A quantum dot of 16 unit cubes in two layers

Layer 1:
· · · · ·
· · A B C
· · · · D
E F G · ·

Layer 2:
· · H I ·
· J K L M
· N O · ·
· · P · ·

Layers are stacked along z, with x to the right and y up the page. Bound the lowest eigenvalue λ of the continuum −∇² in the union of A to P, with ψ = 0 on its surface. Which shared faces matter most to the lower bound?

Bounds are rounded outwards (lower ones down, upper ones up). Gaps and losses come from the printed bounds.

Enlarging the dot lowers λ, so the enclosing 5×4×2 box gives λ ≥ π²(1/25 + 1/16 + 1/4) ≥ 3.479. The ball of the same volume 16, with a radius just under 1.5632, lies lower too (Faber–Krahn), so λ ≥ π²/1.5632² ≥ 4.038. Along a wall-to-wall chord of length ℓ, the kinetic energy is at least π²/ℓ² per unit probability. Summed over the axis-parallel chords through a point, 1/ℓ² is 1/16 + 1/16 + 1/4 = 3/8 in K; 1/16 + 1/4 + 1/4 = 9/16 in L; 1/9 + 1/4 + 1/4 = 11/18 in C; 1/16 + 1/4 + 1 = 21/16 in H, J, M, O and P; 1/9 + 1/4 + 1 = 49/36 in A, B and G; 1/4 + 1/4 + 1 = 3/2 in I and N; and no less in D, E and F. So λ ≥ 3π²/8 ≥ 3.701.

A plane section, which costs at least its own lowest level (certified separately), can replace two of the chords. Each cube then pays for its section and for the chord normal to it.

normal | sections and their lower bounds | a cheapest cube | λ ≥
x | AGHKOP 7.99; BIL, CDM 9.58; JN 12.33; E, F 19.73 | K: 7.99 + π²/16 | 8.60
y | ABCJKLM 3.49; EFGP 9.35; HI, NO 12.33; D 19.73 | K: 3.49 + π²/16 | 4.10
z | HIJKLMNOP 3.54; ABCD 9.35; EFG 10.96 | K: 3.54 + π²/4 | 6.00

The inscribed 3×1×2 box ABCKLM gives λ ≤ 49π²/36 ≤ 13.44. A better trial state mixes the normalized ground states of four boxes, each extended by zero: u₁ on ABCKLM (3×1×2, level 13.44), u₂ on HIKL (2×2×1, level 14.81), u₃ on JKNO (2×2×1, level 14.81) and u₄ on JKLM (4×1×1, level 20.36). Where they overlap, (∫uᵢuⱼ, ∫∇uᵢ·∇uⱼ) is (0.291, 1.77) for u₁u₂; (0.0671, 0.0973) for u₁u₃; (0.535, 6.92) for u₁u₄; (0.101, 0.500) for u₂u₃; (0.510, 6.59) for u₂u₄; (0.361, 4.66) for u₃u₄. These are rounded to the safe side, and ψ = 10u₁ + 7u₂ + 4u₃ − u₄ has ∫ψ² ≥ 197.036 and ∫|∇ψ|² ≤ 2342.654, so λ ≤ 11.89.

Hersch's method gives each shared face its own number p, and adds p∫ψ² over that face to the energy on one side and −p∫ψ² on the other, which changes nothing in total. Each cube then separates into intervals with these Robin coefficients at their ends (∞ at walls), and λ is at least the lowest cube's level. The table gives each interval's two coefficients and its ground state, with rounded constants and coordinates measured within the cube, and adds up the exact levels, each rounded down.

cube | x ends: ground state | y | z | level ≥
A | (∞, 0.3): sin(1.74x) | (∞, ∞): sin(πy) | (∞, −1.9): sinh(1.80z) | 3.03 + 9.86 − 3.24 = 9.65
B | (−0.3, 0.6): sin(0.330(1−x) + 0.50) | (∞, ∞): sin(πy) | (∞, −1.1): sinh(0.553z) | 0.10 + 9.86 − 0.31 = 9.65
C | (−0.6, ∞): sin(1.05(1−x)) | (3.1, ∞): sin(2.47(1−y)) | (∞, 0.1): sin(1.63z) | 1.10 + 6.09 + 2.66 = 9.85
D | (∞, ∞): sin(πx) | (∞, −3.1): sinh(3.09y) | (∞, ∞): sin(πz) | 9.86 − 9.54 + 9.86 = 10.18
E | (∞, −3.1): sinh(3.09x) | (∞, ∞): sin(πy) | (∞, ∞): sin(πz) | −9.54 + 9.86 + 9.86 = 10.18
F | (3.1, −3.1): exp(3.1x) | (∞, ∞): sin(πy) | (∞, ∞): sin(πz) | −9.61 + 9.86 + 9.86 = 10.11
G | (3.1, ∞): sin(2.47(1−x)) | (∞, ∞): sin(πy) | (∞, −2.5): sinh(2.46z) | 6.09 + 9.86 − 6.08 = 9.87
H | (∞, −0.1): sin(1.50x) | (−1.7, ∞): sinh(1.55(1−y)) | (∞, ∞): sin(πz) | 2.26 − 2.42 + 9.86 = 9.70
I | (0.1, ∞): sin(1.63(1−x)) | (−1.8, ∞): sinh(1.68(1−y)) | (∞, ∞): sin(πz) | 2.66 − 2.82 + 9.86 = 9.70
J | (∞, −2): sinh(1.92x) | (0.8, ∞): sin(1.96(1−y)) | (∞, ∞): sin(πz) | −3.67 + 3.83 + 9.86 = 10.02
K | (2, 0.4): sin(1.30x + 0.57) | (2.1, 1.7): cos(1.68y − 0.89) | (1.9, ∞): sin(2.27(1−z)) | 1.67 + 2.83 + 5.14 = 9.64
L | (−0.4, 1.7): sin(0.655(1−x) + 0.37) | (∞, 1.8): sin(2.25y) | (1.1, ∞): sin(2.06(1−z)) | 0.42 + 5.04 + 4.24 = 9.70
M | (−1.7, ∞): sinh(1.55(1−x)) | (∞, ∞): sin(πy) | (−0.1, ∞): sin(1.50(1−z)) | −2.42 + 9.86 + 2.26 = 9.70
N | (∞, −1.2): sinh(0.790x) | (∞, −0.8): sin(0.759y) | (∞, ∞): sin(πz) | −0.63 + 0.57 + 9.86 = 9.80
O | (1.2, ∞): sin(2.09(1−x)) | (2.4, −2.1): sinh(2.10y + 1.3) | (∞, ∞): sin(πz) | 4.37 − 4.40 + 9.86 = 9.83
P | (∞, ∞): sin(πx) | (∞, −2.4): sinh(2.36y) | (2.5, ∞): sin(2.38(1−z)) | 9.86 − 5.56 + 5.66 = 9.96

Hence λ ≥ 9.64, set by K, which beats the planes' 8.60. Subdividing tightens this. Each row below uses the optimal p on its grid for the lower bound, and Rayleigh–Ritz with piecewise triquadratic functions for the upper one. Graded parts grow as 1:3:5 from both ends.

parts per side | numbers p | functions | lower | upper | gap/upper | time
1 | 19 | 39 | 9.71 | 11.08 | 12% | 10 ms
2 equal | 268 | 615 | 10.02 | 10.88 | 7.9% | 60 ms
4 equal | 2608 | 6447 | 10.36 | 10.78 | 3.9% | 0.5 s
4 graded | 2608 | 6447 | 10.46 | 10.75 | 2.7% | 0.7 s
6 graded | 9324 | 23639 | 10.58 | 10.73 | 1.4% | 4.9 s

The undivided cubes give 9.710 with optimal p. Here one face at a time is held at p = 0, a plain Neumann cut, and the others are re-optimized.

face | size of its best p | λ ≥ | loss
A–K | 1.89 | 8.514 | 1.196
I–L | 1.79 | 8.963 | 0.747
K–O | 2.14 | 8.972 | 0.738
H–K | 1.72 | 9.074 | 0.636
J–K | 2.08 | 9.160 | 0.550
B–L | 1.10 | 9.289 | 0.421
L–M | 1.69 | 9.496 | 0.214
C–D | 3.18 | 9.563 | 0.147
K–L | 0.40 | 9.600 | 0.110
N–O | 1.23 | 9.646 | 0.064
B–C | 0.70 | 9.680 | 0.030
J–N | 0.81 | 9.688 | 0.022
A–B | 0.31 | 9.698 | 0.012
O–P | 2.46 | 9.700 | 0.010

No other face costs more than the last row. The largest p, 3.18 at C–D (tied with one other), isn't the most needed: its two cubes hold 1.9% of the best trial state, and those of A–K hold 43%.